The equation of state of the t–J–V model on the sawtooth chain

Spin-½ electrons move on an infinite one-dimensional lattice with sites A and B in each cell, and the operators c are projected so that no site is doubly occupied. Each cell's bonds, with the far end's cell offset in brackets, are of two types:
  α (base): A–A(1), with t = 1, J = 0.2
  β (teeth): A–B, B–A(1), with t = 1.4, J = 0.39
Coordination numbers are 4 for A, and 2 for B.

  H = Σ_bonds [−t T_ij + V n_i n_j + J(S_i·S_j − (1/4) n_i n_j)],

with T_ij = Σ_σ (c†_iσ c_jσ + h.c.), n_i = n_i↑ + n_i↓ and S_i the spin at i. Here V = 1. Let e(n) be the ground-state energy per site at n electrons per site. What do bounds on it prove about the chemical potential, the charge gap at n = 1/2 and phase separation?

Bounds are rounded outwards (lower ones down, upper ones up), the lines' intercepts down and trial values Φ up. Percentages come from the printed numbers.

Lower bounds come from Anderson's argument. In a symmetry-averaged state equivalent terms have equal means, so one cell of H − μ Σ n_i has the same mean as any cluster operator h with the same total coefficient for each type of term. That mean is at least the lowest level of h over all particle numbers. The coefficients are optimized on the sites A0 B0 A1 B1 A2, and then on A0 B0 A1 B1 A2 B2 A3 B3 A4, there with T_ij and S_i·S_j allowed on further pairs, in 2 s a point. Sites are named by position, so B1 is site B of cell 1. Upper bounds are from matrix-product states of bond dimension up to 56. The gap between the two is given relative to the energy that the upper bound gains over uncorrelated sites, filled at random.

At n = 1/2, with sites numbered from 1 as listed, the coefficients on five sites, at μ = 1.58, round to
  h = −(T_13 + T_35)/2 − 0.58(T_12 + T_45)/2 − 2.22(T_23 + T_34)/2 + 0.2(S_1·S_3 + S_3·S_5)/2 + 0.05(S_1·S_2 + S_4·S_5)/2 + 0.73(S_2·S_3 + S_3·S_4)/2 + 0.95(n_1 n_3 + n_3 n_5)/2 + 1.05(n_1 n_2 + n_4 n_5)/2 + 0.755(n_2 n_3 + n_3 n_4)/2 − 1.23(n_1 + n_5)/2 − 0.35 n_3 − 1.58(n_2 + n_4)/2.
With 0, 1, 2, … electrons the lowest levels are about 0.00, −2.42, −3.506, −3.506, −3.16, −0.79. The proved minimum gives e ≥ [−3.5057 + 1.58]/2 ≥ −0.9629.

The table's other lower bounds, including all those on 9 sites, come from separate certificates that are not shown. Unless stated otherwise, what follows uses the better lower bound in each row. Each certificate holds at every density, as a line of slope μ below e(n).
n | lower bound, 5 sites | lower bound, 9 sites | upper bound | uncorrelated sites | gap | the better bound's line
1/6 | −0.6623 | −0.6179 | −0.6007 | 0.0383 | 2.7% | −0.1096 − 3.05n
1/4 | −0.8705 | −0.8243 | −0.7979 | 0.0861 | 3.0% | −0.3913 − 1.732n
1/3 | −0.9960 | −0.9358 | −0.9043 | 0.1531 | 3.0% | −0.7028 − 0.699n
3/8 | −1.0433 | −0.9544 | −0.9254 | 0.1937 | 2.6% | −0.8686 − 0.229n
1/2 | −0.9629 | −0.9039 | −0.8849 | 0.3444 | 1.5% | −1.5654 + 1.323n
2/3 | −0.5851 | −0.5348 | −0.5129 | 0.6122 | 1.9% | −2.4775 + 2.914n
3/4 | −0.2756 | −0.2437 | −0.2238 | 0.7748 | 2.0% | −3.2677 + 4.032n
5/6 | 0.1021 | 0.1472 | 0.1654 | 0.9566 | 2.3% | −4.4487 + 5.515n
7/8 | 0.3547 | 0.3872 | 0.4008 | 1.0546 | 2.1% | −4.8313 + 5.964n
Exactly, e(0) = 0.

Since e is convex, its slopes on either side of n lie between those of any chords to a lower and a higher density. The best chords give:
  n = 1/6: μ ≥ (−0.6179 − 0)/(1/6) ≥ −3.71 and μ ≤ (−0.7979 + 0.6179)/(1/12) ≤ −2.16
  n = 1/4: μ ≥ (−0.8243 + 0.6007)/(1/12) ≥ −2.69 and μ ≤ (−0.9043 + 0.8243)/(1/12) ≤ −0.96
  n = 1/3: μ ≥ (−0.9358 + 0.7979)/(1/12) ≥ −1.66 and μ ≤ (−0.9254 + 0.9358)/(1/24) ≤ 0.25
  n = 3/8: μ ≥ (−0.9544 + 0.9043)/(1/24) ≥ −1.21 and μ ≤ (−0.8849 + 0.9544)/0.125 ≤ 0.56
  n = 1/2: μ ≥ (−0.9039 + 0.9254)/0.125 ≥ 0.17 and μ ≤ (−0.5129 + 0.9039)/(1/6) ≤ 2.35
  n = 2/3: μ ≥ (−0.5348 + 0.8849)/(1/6) ≥ 2.10 and μ ≤ (−0.2238 + 0.5348)/(1/12) ≤ 3.74
  n = 3/4: μ ≥ (−0.2437 + 0.5129)/(1/12) ≥ 3.23 and μ ≤ (0.1654 + 0.2437)/(1/12) ≤ 4.91
  n = 5/6: μ ≥ (0.1472 + 0.2238)/(1/12) ≥ 4.45 and μ ≤ (0.4008 − 0.1472)/(1/24) ≤ 6.09
  n = 7/8: μ ≥ (0.3872 − 0.1654)/(1/24) ≥ 5.32
The charge gap at n = 1/2, the jump of the slope, is at most 2.35 − 0.17 = 2.18. Chords cannot show that it is positive.

If two densities coexist, e is linear between them. That rules out these pairs, and any that enclose them:
  0 and 1/4: mixed with weights 1/3 and 2/3, they have energy at least −0.5496, but e(1/6) ≤ −0.6007;
  1/6 and 1/3: mixed with weights 1/2 and 1/2, they have energy at least −0.7769, but e(1/4) ≤ −0.7979;
  1/4 and 1/2: mixed with weights 1/2 and 1/2, they have energy at least −0.8641, but e(3/8) ≤ −0.9254;
  3/8 and 2/3: mixed with weights 4/7 and 3/7, they have energy at least −0.7746, but e(1/2) ≤ −0.8849;
  1/2 and 3/4: mixed with weights 1/3 and 2/3, they have energy at least −0.4638, but e(2/3) ≤ −0.5129;
  2/3 and 5/6: mixed with weights 1/2 and 1/2, they have energy at least −0.1938, but e(3/4) ≤ −0.2238;
  3/4 and 7/8: mixed with weights 1/3 and 2/3, they have energy at least 0.1769, but e(5/6) ≤ 0.1654.

At a given μ the density minimizes e − μn. A line a + sn and a trial value Φ of e − μn then require a + (s − μ)n ≤ Φ.
  At μ = −1 the state with n = 1/3 reaches −0.5709, so n ≥ (−0.5709 + 0.3913)/(−1.732 + 1) ≥ 0.24 and n ≤ (−0.5709 + 0.8686)/(−0.229 + 1) ≤ 0.39.
  At μ = 0.5 the state with n = 1/2 reaches −1.1349, so n ≥ (−1.1349 + 0.8686)/(−0.229 − 0.5) ≥ 0.36 and n ≤ (−1.1349 + 1.5654)/(1.323 − 0.5) ≤ 0.53.
  At μ = 2.5 the state with n = 2/3 reaches −2.1795, so n ≥ (−2.1795 + 1.5654)/(1.323 − 2.5) ≥ 0.52 and n ≤ (−2.1795 + 3.2677)/(4.032 − 2.5) ≤ 0.72.
  At μ = 4 the state with n = 3/4 reaches −3.2238, so n ≥ (−3.2238 + 2.4775)/(2.914 − 4) ≥ 0.68 and n ≤ (−3.2238 + 4.4487)/(5.515 − 4) ≤ 0.81.